Moment hierarchy for the spin-1/2 Heisenberg model on a planar tiling (3³; 3⁹), J = (0.4, 1)

Spins 1/2 sit on an infinite planar tiling with the polygons (3³; 3⁹) around its vertices. Its 2D cell has two sites (A, B), and A(1,0) is A shifted by (1,0) cells. Each cell's six bonds form two symmetry classes:
class 1, J₁ = 0.4: A–A(1,0), A–A(0,1), A–A(1,−1) (making a connected net)
class 2, J₂ = 1: A–B, A–B(−1,0), A–B(0,−1) (making a connected net)
H = Σ J Sᵢ·Sⱼ counts each bond once, with ħ = 1. Bound the ground-state energy per site, e.

Bounds and proved ranges are rounded outwards (lower ends down, upper ends up). Gaps and percentages come from the printed numbers.

Let c₁, c₂ be the means of ⟨S·S⟩ over each class. Then e = 0.6 c₁ + 1.5 c₂. Squares give a first bound. Their four-spin terms cancel by S×S = iS, and an unbonded pair is given its extreme S·S.
Let S be B's spin, and L₂ the sum over A, A(1,0), A(0,1). For U = −1.75 S − 0.5 L₂ + iS×L₂ and V = 0.87 + S·L₂,
  0 ≤ U†·U + V² = 3.053775 + 4.99 S·L₂ + L₂².
On average S·L₂ = 3c₂ and L₂² = 2.25 + 6c₁, so 6c₁ + 14.97 c₂ ≥ −5.303775.
Multiplying by 0.1002 gives e ≥ −0.53144 + R, with the remainder R = −0.0012 c₁ + 0.000006 c₂. Since c₁ ≤ 1/4 and c₂ ≥ −3/4, R ≥ −0.00031. So e ≥ −0.5318.

Any state bounds e from above. These repeat a unit along the given cell vectors, perhaps with commuting or disjoint gates on top, so that interval arithmetic can evaluate them on the infinite lattice.
optimized unit | repeated by | e ≤
four unentangled spins | (1,0) (1,−2) | −0.2312
four spins with 12 commuting gates exp(−iθSᶻSᶻ), one a bond, in local axes | (1,0) (1,−2) | −0.4124
one 16-site cluster | (3,−2) (1,2) | −0.4327
one 16-site cluster joined by four 4-site gates | (3,−2) (1,2) | −0.4447

The matrix ⟨P†Q⟩ over any list of operators is positive semidefinite in every state. A ground state averaged over symmetries keeps its energy, so entries can be equated under translations and 6 point operations, and many vanish or coincide by spin symmetries and time reversal. Optimizing over the remaining entries, or moments, is a semidefinite program, whose dual certificate is verified in interval arithmetic. Lists are centred on A and B, with 1 included, and reach is the sum of an operator's sites' distances from the centre, in bonds. For example, with A, A(1,0), B as sites 0 to 2, the matrix's real part, summed over components, includes
P \ Q | S₀ | S₁ | S₂ | iS₀×S₁ | iS₀×S₂
S₀ | 3/4 | c₁ | c₂ | −c₁ | −c₂
S₁ | c₁ | 3/4 | c₂ | c₁ | 0
S₂ | c₂ | c₂ | 3/4 | 0 | c₂
iS₀×S₁ | −c₁ | c₁ | 0 | 3/8 − (1/2)c₁ | (1/2)c₂
iS₀×S₂ | −c₂ | 0 | c₂ | (1/2)c₂ | 3/8 − (1/2)c₂

rung | operators added (how many at each centre) | moments | e ≥ | relative gap to −0.4447 | uncertified c₁, c₂ | seconds
1 | Sᵢ to reach 1 (10+4) | 7 | −0.6938 | 56% | 0.41, −0.62 | <0.1
2 | Sᵢ to reach 3 (64+46) | 47 | −0.6938 | 56% | 0.41, −0.62 | <0.1
3 | Sᵢ·Sⱼ on bonds to reach 4 (78+45) | 172 | −0.5274 | 19% | −0.09, −0.32 | 0.2
4 | Sᵢ×Sⱼ on bonds to reach 3 (51+24) | 313 | −0.5030 | 13% | 0.06, −0.36 | 0.4
5 | rank-2 SᵢSⱼ on bonds to reach 3 (51+24) | 313 | −0.5030 | 13% | 0.06, −0.36 | 0.4
6 | products of spins two steps apart to reach 2 (135+45) | 902 | −0.4930 | 11% | 0.06, −0.35 | 1
7 | three-spin products to reach 2 (144+12) | 1262 | −0.4748 | 6.8% | 0.07, −0.35 | 3
8 | Sᵢ·Sⱼ on bonds to reach 8 (300+231); Sᵢ×Sⱼ on bonds to reach 5 (129+84); rank-2 SᵢSⱼ on bonds to reach 5 (129+84); three-spin products to reach 3 (324+88) | 4458 | −0.4705 | 5.8% | 0.08, −0.34 | 47
Rank 2 is the symmetric traceless part of the tensor product, and pairs two steps apart get all three products. Three-spin products live on connected triples, as Sᵢ(Sⱼ·Sₖ) and Sᵢ·(Sⱼ×Sₖ). The levels of a bond require −c₁ ≥ −0.25, but rungs 1 and 2 have −0.41 and −0.41. Rung 3 has 0.09.

Starting from rung 7's −0.4748, each group of operators is either dropped or extended by one shell, and the extensions' gains were used to choose rung 8:
operators | e ≥ if dropped | next reach (how many) | moments | e ≥ if extended
Sᵢ | −0.4782 | 4 (109+85) | 1964 | −0.4748
Sᵢ·Sⱼ on bonds | −0.4752 | 5 (129+84) | 1538 | −0.4743
Sᵢ×Sⱼ on bonds | −0.4786 | 4 (78+45) | 1563 | −0.4737
rank-2 SᵢSⱼ on bonds | −0.4748 | 4 (78+45) | 1563 | −0.4748
products of spins two steps apart | −0.4750 | 3 (342+126) | 2630 | −0.4739
three-spin products | −0.4930 | 3 (324+88) | 2419 | −0.4727
Dropping three-spin products costs most, 0.0182 or 60% of that rung's gap. Of the extensions that were run, that of three-spin products gains most, 0.0021 or 7.0% of that rung's gap. Adding Sᵢ·Sⱼ on bonds gained 0.1664 at first, but only 0.0004 of that is lost by dropping them now.

Rung 8 raises the −0.5318 worked out above to −0.4705, with a separate certificate that isn't printed. So −0.4705 ≤ e ≤ −0.4447, which is 0.2135 to 0.2393 below the unentangled state's −0.2312. Diagonalizing 20 sites with periods (4,−2) (1,2) gives an uncertified −0.4629. Minimizing and maximizing a mean under rung 7 and e ≤ −0.4447 bounds it too.
symmetry-averaged mean | rung 8, uncertified | best trial state | proved range
c₁ | 0.078 | 0.129 | −0.059 to 0.193
c₂ | −0.345 | −0.348 | −0.375 to −0.273
S·S on A–B(1,−1) (2 steps) | −0.070 | not run | −0.204 to 0.108
S·S on A–B(1,0) (2 steps) | −0.049 | not run | −0.188 to 0.105
S·S on A–B(2,−1) (3 steps) | −0.053 | not run | −0.223 to 0.200
S·S on A–B(1,1) (3 steps) | −0.068 | not run | ≥ −0.311
S·S on A–B(−2,−2) (4 steps) | −0.040 | not run | not run

At other values of the spin S, rung 7 and a state with commuting gates, its repeating unit and angles chosen afresh for each row, give these bounds, beside the rung's uncertified means, all divided by S²:
S | e/S² ≥ | e/S² ≤ | relative gap | c₁ | c₂ | S·S on A–B(1,−1)
1 | −1.4432 | −1.2627 | 14% | 0.34 | −1.10 | −0.28
3/2 | −1.2729 | −1.1421 | 11% | 0.40 | −1.01 | −0.36
2 | −1.1872 | −1.0852 | 9.4% | 0.43 | −0.96 | −0.40
5/2 | −1.1354 | −1.0519 | 7.9% | 0.45 | −0.94 | −0.43
3 | −1.1007 | −1.0301 | 6.9% | 0.47 | −0.92 | −0.45